How strongly can an electron–hole liquid bind?

Electrons of charge −1 and principal masses 1, 1 and 20 neutralize holes of charge 1 and principal masses 10, 10 and 100, in three dimensions, with Coulomb forces, in Hartree units. Both are fermions, whose numbers of flavours (spins and valleys, electrons first) are (2, 4), (6, 4), (8, 2), (8, 4) or (12, 1). We bound e, the least energy per hole over all numbers of particles.

The ratios of lower to upper bounds come from the printed numbers, and are rounded up.

Freeze one species, and let the other, with ν flavours and density ρ, move among them. By the Lieb–Thirring inequality its kinetic energy is at least K∫ρ^(5/3), with K = 0.3(6π²/(1.456ν))^(2/3)/m, where the geometric mean mass m is 2.715 for electrons and 21.55 for holes. Each step is rounded to the safe side.

Baxter's inequality bounds the whole Coulomb energy by −pΣ1/Dᵢ, Dᵢ being a moving particle's distance to the nearest frozen one, and p = 3. Add and subtract μ for each moving particle. Minimizing over ρ, the well (p/r − μ)₊ around each frozen particle costs at most w/√μ, with w = (π²/2)(0.6/K)^(3/2)p³. So e ≥ −μ − w/√μ.

Flavours | (2, 4) | (6, 4) | (8, 2) | (8, 4) | (12, 1)
electrons move: K | 0.8232 | 0.3957 | 0.3267 | 0.3267 | 0.2493
w | 82.91 | 248.8 | 331.7 | 331.7 | 497.5
best μ | 12.0 | 24.9 | 30.2 | 30.2 | 39.6
e ≥ | −36.0 | −74.8 | −90.6 | −90.6 | −119
holes move: K | 0.06533 | 0.06533 | 0.1037 | 0.06533 | 0.1646
w | 3709 | 3709 | 1855 | 3709 | 927.3
best μ | 151 | 151 | 95.1 | 151 | 59.9
e ≥ | −453 | −453 | −286 | −453 | −180

Thomas–Fermi theory keeps the screening. By Teller's theorem its molecules lie above their separate atoms. For an atom of charge z, any screened potential zχ(br)/r with χ(0) = 1 gives E ≥ −1.6π(0.6/K)^(3/2)z^(5/2)I/√b − z²bJ/2, with I = ∫χ^(5/2)dy/√y and J = ∫χ′²dy. The best b turns that into −cz^(7/3)/K.

χ(y) | I, a Beta function | J | c ≤
(1 − y), cut at 1 | B(1/2, 7/2) = 0.9817 | 1 | 2.609
(1 − y)⁴, cut at 1 | B(1/2, 11) = 0.5405 | 16/7 | 2.309
(1 + y)^(−1) | B(1/2, 2) = 1.3333 | 1/3 | 2.219
(1 + y)^(−6) | B(1/2, 29/2) = 0.4695 | 36/13 | 2.241

By the Lieb–Oxford inequality, exchange and correlation gain at most 1.64∫ρ^(4/3). A share x of the kinetic energy caps that at 1.64²/(4xK) for each moving particle. So e ≥ −a/(1 − x) − s/x, which at best is −(√a + √s)², with the atoms' a = 2.219/K and s = 0.6724/K. Finally, split H = (T₁ + θV) + (T₂ + (1 − θ)V) to use both kinetic energies. Bounds −A and −B go with the coupling's square, so e ≥ −θ²A − (1 − θ)²B, or −AB/(A + B) at best.

Flavours | (2, 4) | (6, 4) | (8, 2) | (8, 4) | (12, 1)
electrons move: a | 2.696 | 5.608 | 6.793 | 6.793 | 8.901
s | 0.8169 | 1.700 | 2.059 | 2.059 | 2.698
e ≥ | −6.49 | −13.5 | −16.4 | −16.4 | −21.4
holes move: a | 33.97 | 33.97 | 21.40 | 33.97 | 13.49
s | 10.30 | 10.30 | 6.485 | 10.30 | 4.086
e ≥ | −81.7 | −81.7 | −51.5 | −81.7 | −32.5
electrons' θ, by Teller | 0.93 | 0.86 | 0.76 | 0.83 | 0.60
e ≥, both, by Baxter | −33.4 | −64.2 | −68.9 | −75.5 | −71.7
e ≥, both, by Teller | −6.02 | −11.6 | −12.5 | −13.7 | −13.0

From above, distant excitons with a spherical 1s orbital and the direction-averaged reduced mass 150/113 give e ≤ −0.6637. Fermi seas at hole density n give tn^(2/3) − un^(1/3), or −u²/(4t) at best.

Flavours | (2, 4) | (6, 4) | (8, 2) | (8, 4) | (12, 1)
t, kinetic | 1.142 | 0.5925 | 0.5531 | 0.5038 | 0.5320
u, exchange | 1.144 | 0.9548 | 1.052 | 0.9155 | 1.175
e ≤, seas | −0.286 | −0.384 | −0.500 | −0.415 | −0.648
best lower/best upper | 9.08 | 17.5 | 18.9 | 20.7 | 19.6

So the matter is stable, and its binding is known to within a factor that runs from 9.08 to 20.7.